Three quarks of masses 2, 3 and 5 with a Coulomb strength of 0.1

In the 3D continuum (ħ = 1), with no exchange symmetry imposed, H = p₁²/4 + p₂²/6 + p₃²/10 + Σ (rᵢⱼ − 1/(10rᵢⱼ)). Bound the lowest energy E at zero total momentum.

Final and intermediate bounds are rounded outwards (lower ones down, upper ones up), with their coefficients rounded in the safe direction. Gaps come from the printed numbers.

1. Sharing the kinetic energy. Each of these momenta is conjugate to its pair's separation, and is squared using p₁ + p₂ + p₃ = 0:
k₁₂ = 0.57p₁ − 0.43p₂, k₁₂² = 0.57p₁² + 0.43p₂² − 0.2451p₃²
k₁₃ = 2p₁/3 − p₃/3, k₁₃² = 2p₁²/3 − 2p₂²/9 + p₃²/3
k₂₃ = 0.55p₂ − 0.45p₃, k₂₃² = −0.2475p₁² + 0.55p₂² + 0.45p₃²
The kinetic energy is at least 0.256k₁₂² + 0.226k₁₃² + 0.194k₂₃², term by term:
p₁²: 0.57·0.256 + (2/3)·0.226 − 0.2475·0.194 ≤ 1/4
p₂²: 0.43·0.256 − (2/9)·0.226 + 0.55·0.194 ≤ 1/6
p₃²: −0.2451·0.256 + (1/3)·0.226 + 0.45·0.194 ≤ 0.1

2. The pairs. H is at least the sum of three pair Hamiltonians, each its ak² plus its potential. If φu > 0 and Q = r(h − ε)(φu)/φ ≥ 0, then h ≥ ε, by Barta's inequality. The polynomial u is the series solution of Q = 0, cut off and rounded down.
As 0.256 ≥ 1/3.91, pair 12 is at least h/3.91, with h = −∇² − 0.391/r + 3.91r.
ε = 5.11, φ = exp(−3.1r): Q = −ru″ − (2 − 6.2r)u′ + (5.809 − 14.72r + 3.91r²)u.
Then u = 1 + 2.90r + 3.35r² + 1.85r³ gives Q ≥ 0.009 + 0.0061r + 0.02215r² + 7.183r³ − 14.14r⁴ + 7.233r⁵ ≥ 0, as 14.14² ≤ 4·7.183·7.233.
As 0.226 ≥ 1/4.43, pair 13 is at least h/4.43, with h = −∇² − 0.443/r + 4.43r.
ε = 5.50, φ = exp(−3.2r): Q = −ru″ − (2 − 6.4r)u′ + (5.957 − 15.74r + 4.43r²)u.
Then u = 1 + 2.97r + 3.49r² + 1.92r³ gives Q ≥ 0.017 + 0.02029r + 0.1041r² + 6.525r³ − 14.77r⁴ + 8.505r⁵ ≥ 0, as 14.77² ≤ 4·6.525·8.505.
As 0.194 ≥ 1/5.16, pair 23 is at least h/5.16, with h = −∇² − 0.516/r + 5.16r.
ε = 6.02, φ = exp(−3.4r): Q = −ru″ − (2 − 6.8r)u′ + (6.284 − 17.58r + 5.16r²)u.
Then u = 1 + 3.14r + 3.91r² + 2.30r³ gives Q ≥ 0.004 + 0.04376r + 0.1052r² + 8.837r³ − 20.26r⁴ + 11.86r⁵ ≥ 0, as 20.26² ≤ 4·8.837·11.86.
So E ≥ 5.11/3.91 + 5.50/4.43 + 6.02/5.16 ≥ 3.715.

3. A Gaussian. Take ψ = exp(−(2r₁₂² + 3r₁₃² + 4r₂₃²)/2), and read its coefficients as conductances, with Laplacian
L = [5, −2, −3; −2, 6, −4; −3, −4, 7].
With node 3 grounded, its inverse is [6, 2; 2, 5]/26.
The resistances Rᵢⱼ are 7 (12), 6 (13) and 5 (23), over 26. Each component of rᵢⱼ has the variance Rᵢⱼ/2, so ⟨r⟩ = 2√(R/π) and ⟨1/r⟩ = 2/√(πR), while ⟨pᵢ²⟩ = 3Lᵢᵢ/2. The kinetic energy is (3/4)(5/2 + 6/3 + 7/5) = 4.425, Σ⟨1/r⟩ = 2√(26/π)·(1/√7 + 1/√6 + 1/√5) ≥ 7.0966, and Σ⟨r⟩ = 2(√7 + √6 + √5)/√(26π) ≤ 1.6224.

4. The upper bound. Stretching that state by t gives ⟨H⟩ ≤ 4.425/t² + 1.6224t − 0.70966/t. At t = 1.7, E ≤ 3.872.

Result: 3.715 ≤ E ≤ 3.872. The gap is 10.3% of the trial state's kinetic energy, 4.425/1.7² ≈ 1.53. Exact pair levels, which guided each ε, would give 3.835, and a basis of Gaussians gives 3.850 (both uncertified).

Second case. With no exchange symmetry imposed, H = p₁²/4 + p₂²/6 + p₃²/10 + Σ (rᵢⱼ − 1/(4rᵢⱼ)).

1. Sharing the kinetic energy. As in the last case.

2. The pairs.
As 0.256 ≥ 1/3.91, pair 12 is at least h/3.91, with h = −∇² − 0.9775/r + 3.91r.
ε = 4.30, φ = exp(−3.3r): Q = −ru″ − (2 − 6.6r)u′ + (5.6225 − 15.19r + 3.91r²)u.
Then u = 1 + 2.81r + 3.19r² + 1.77r³ gives Q ≥ 0.0025 + 0.01522r + 0.02987r² + 7.528r³ − 14.42r⁴ + 6.920r⁵ ≥ 0, as 14.42² ≤ 4·7.528·6.920.
As 0.226 ≥ 1/4.43, pair 13 is at least h/4.43, with h = −∇² − 1.1075/r + 4.43r.
ε = 4.53, φ = exp(−3.4r): Q = −ru″ − (2 − 6.8r)u′ + (5.6925 − 16.09r + 4.43r²)u.
Then u = 1 + 2.84r + 3.23r² + 1.75r³ gives Q ≥ 0.0125 + 0.0087r + 0.04917r² + 6.272r³ − 13.85r⁴ + 7.752r⁵ ≥ 0, as 13.85² ≤ 4·6.272·7.752.
As 0.194 ≥ 1/5.16, pair 23 is at least h/5.16, with h = −∇² − 1.29/r + 5.16r.
ε = 4.80, φ = exp(−3.6r): Q = −ru″ − (2 − 7.2r)u′ + (5.91 − 17.76r + 5.16r²)u.
Then u = 1 + 2.95r + 3.48r² + 1.95r³ gives Q ≥ 0.01 + 0.0345r + 0.0468r² + 7.061r³ − 16.68r⁴ + 10.06r⁵ ≥ 0, as 16.68² ≤ 4·7.061·10.06.
So E ≥ 4.30/3.91 + 4.53/4.43 + 4.80/5.16 ≥ 3.052.

3. A Gaussian. As in the last case.

4. The upper bound. Stretching that state by t gives ⟨H⟩ ≤ 4.425/t² + 1.6224t − 1.7741/t. At t = 1.55, E ≤ 3.212.

Result: 3.052 ≤ E ≤ 3.212. The gap is 8.7% of the trial state's kinetic energy, 4.425/1.55² ≈ 1.84. Exact pair levels would give 3.143, and a basis of Gaussians gives 3.168 (both uncertified).